Traces of powers of H for an Ising–XXZ model on a star with three arms

Each site has a spin ½ with Pauli matrices X, Y, Z, and a string is a product of these. From symmetries and four moments of the spectrum, bound the lowest eigenvalue E₀ of
  (a) H = −4Z₁Z₂ − 4Z₁Z₃ − 4Z₁Z₄ + X₁X₂ + Y₁Y₂
  (b) H = −Z₁Z₂ − Z₁Z₃ − Z₁Z₄ + X₁X₂ + Y₁Y₂
  (c) H = −Z₁Z₂ − Z₁Z₃ − Z₁Z₄ + 4X₁X₂ + 4Y₁Y₂

Bounds are rounded outwards (lower ones down, upper ones up). Percentages come from the rounded numbers as printed.

(a) Let τ be the trace divided by 16, which picks out the constant term. Then τ(H) = 0 and τ(H²) = 16 + 16 + 16 + 1 + 1 = 50. The commuting pairs give
  2(−4Z₁Z₂)(−4Z₁Z₃) = 32Z₂Z₃
  2(−4Z₁Z₂)(−4Z₁Z₄) = 32Z₂Z₄
  2(−4Z₁Z₂)(X₁X₂) = 8Y₁Y₂
  2(−4Z₁Z₂)(Y₁Y₂) = 8X₁X₂
  2(−4Z₁Z₃)(−4Z₁Z₄) = 32Z₃Z₄
  2(X₁X₂)(Y₁Y₂) = −2Z₁Z₂
so H² = 50 + 32Z₂Z₃ + 32Z₂Z₄ + 8Y₁Y₂ + 8X₁X₂ + 32Z₃Z₄ − 2Z₁Z₂. Pairing equal strings, τ(H³) = −4·(−2) + 8 + 8 = 24 and τ(H⁴) = 50² + 32² + 32² + 8² + 8² + 32² + 2² = 5704.

By Samuelson's inequality, a value taken by a fraction w of a list is within √(variance·(1/w − 1)) of its mean. With w = 1/16, E₀ ≥ −√(50·15) = −5√30 ≥ −27.3862. But Z₃ and X₁X₂X₃X₄ commute with H and anticommute with each other, so every level is at least double. Then w = 1/8 and E₀ ≥ −5√14 ≥ −18.7083.

The same inequality holds for the spectrum of (H − 4)². For (H − a)², the mean is τ(H²) + a² and the variance is τ(H⁴) − τ(H²)² − 4aτ(H³) + 4a²τ(H²). Here the mean is 50 + 16 = 66 and the variance is 5704 − 2500 − 384 + 3200 = 6020. So (E₀ − 4)² ≤ 66 + √(6020·7) = 66 + 14√215, and E₀ ≥ −12.4706.

The best mixed state proportional to (H − b)² has as its energy the lower root of τ(H²)x² − τ(H³)x − τ(H²)². From 50x² − 24x − 2500 = 0, E₀ ≤ −6.8351. To do better, take the uniform mixture with Z₁Z₂ = Z₁Z₃ = Z₁Z₄ = 1. Only products of the fixed strings have nonzero means, so ⟨X₁X₂⟩ = ⟨Y₁Y₂⟩ = 0. This gives ⟨H⟩ = −4 − 4 − 4 = −12.

Hence −12.4706 ≤ E₀ ≤ −12, a gap of 3.9% of the trial energy's depth below the spectrum's mean (at 0). Numerically (uncertified) E₀ ≈ −12.0000, so the lower bound has all of the slack.

(b) Here τ(H²) = 1 + 1 + 1 + 1 + 1 = 5. The commuting pairs give
  2(−Z₁Z₂)(−Z₁Z₃) = 2Z₂Z₃
  2(−Z₁Z₂)(−Z₁Z₄) = 2Z₂Z₄
  2(−Z₁Z₂)(X₁X₂) = 2Y₁Y₂
  2(−Z₁Z₂)(Y₁Y₂) = 2X₁X₂
  2(−Z₁Z₃)(−Z₁Z₄) = 2Z₃Z₄
  2(X₁X₂)(Y₁Y₂) = −2Z₁Z₂
so H² = 5 + 2Z₂Z₃ + 2Z₂Z₄ + 2Y₁Y₂ + 2X₁X₂ + 2Z₃Z₄ − 2Z₁Z₂. Pairing equal strings, τ(H³) = 2 + 2 + 2 = 6 and τ(H⁴) = 5² + 2² + 2² + 2² + 2² + 2² + 2² = 49.

With w = 1/16, E₀ ≥ −√(5·15) = −5√3 ≥ −8.6603. Again every level is at least double. Then w = 1/8 and E₀ ≥ −√35 ≥ −5.9161.

The same inequality holds for the spectrum of (H − 1)². Here the mean is 5 + 1 = 6 and the variance is 49 − 25 − 24 + 20 = 20. So (E₀ − 1)² ≤ 6 + √(20·7) = 6 + 2√35, and E₀ ≥ −3.2229.

From 5x² − 6x − 25 = 0, E₀ ≤ −1.7151. To do better, take the uniform mixture with Z₁Z₂ = Z₁Z₃ = Z₁Z₄ = 1. Then ⟨X₁X₂⟩ = ⟨Y₁Y₂⟩ = 0. This gives ⟨H⟩ = −1 − 1 − 1 = −3.

Hence −3.2229 ≤ E₀ ≤ −3, a gap of 7.4% of the trial energy's depth below the spectrum's mean (at 0). Numerically E₀ ≈ −3.0000, so the lower bound has all of the slack.

(c) Here τ(H²) = 1 + 1 + 1 + 16 + 16 = 35. The commuting pairs give
  2(−Z₁Z₂)(−Z₁Z₃) = 2Z₂Z₃
  2(−Z₁Z₂)(−Z₁Z₄) = 2Z₂Z₄
  2(−Z₁Z₂)(4X₁X₂) = 8Y₁Y₂
  2(−Z₁Z₂)(4Y₁Y₂) = 8X₁X₂
  2(−Z₁Z₃)(−Z₁Z₄) = 2Z₃Z₄
  2(4X₁X₂)(4Y₁Y₂) = −32Z₁Z₂
so H² = 35 + 2Z₂Z₃ + 2Z₂Z₄ + 8Y₁Y₂ + 8X₁X₂ + 2Z₃Z₄ − 32Z₁Z₂. Pairing equal strings, τ(H³) = 32 + 4·8 + 4·8 = 96 and τ(H⁴) = 35² + 2² + 2² + 8² + 8² + 2² + 32² = 2389.

With w = 1/16, E₀ ≥ −√(35·15) = −5√21 ≥ −22.9129. Again every level is at least double. Then w = 1/8 and E₀ ≥ −7√5 ≥ −15.6525.

The same inequality holds for the spectrum of (H − 3)². Here the mean is 35 + 9 = 44 and the variance is 2389 − 1225 − 1152 + 1260 = 1272. So (E₀ − 3)² ≤ 44 + √(1272·7) = 44 + 2√2226, and E₀ ≥ −8.7627.

From 35x² − 96x − 1225 = 0, E₀ ≤ −4.7015. To do better, take these blocks side by side (unnormalized, with Z = 1 on ↑):
  4|↑↓↑⟩ − 3|↓↑↑⟩ on sites 1, 2 and 4, with ⟨Z₁⟩ = ⟨Z₁Z₄⟩ = 7/25, ⟨X₁X₂⟩ = ⟨Y₁Y₂⟩ = −24/25, ⟨Z₁Z₂⟩ = −1
  |↑⟩ on site 3, with ⟨Z₃⟩ = 1
A term's mean is the product of its parts' means in the blocks. This gives ⟨H⟩ = 1 − 7/25 − 7/25 + 4·(−24/25) + 4·(−24/25) = −7.24.

Hence −8.7627 ≤ E₀ ≤ −7.24, a gap of 21% of the trial energy's depth below the spectrum's mean (at 0). Numerically E₀ ≈ −7.2462, so the lower bound has over 99% of the slack.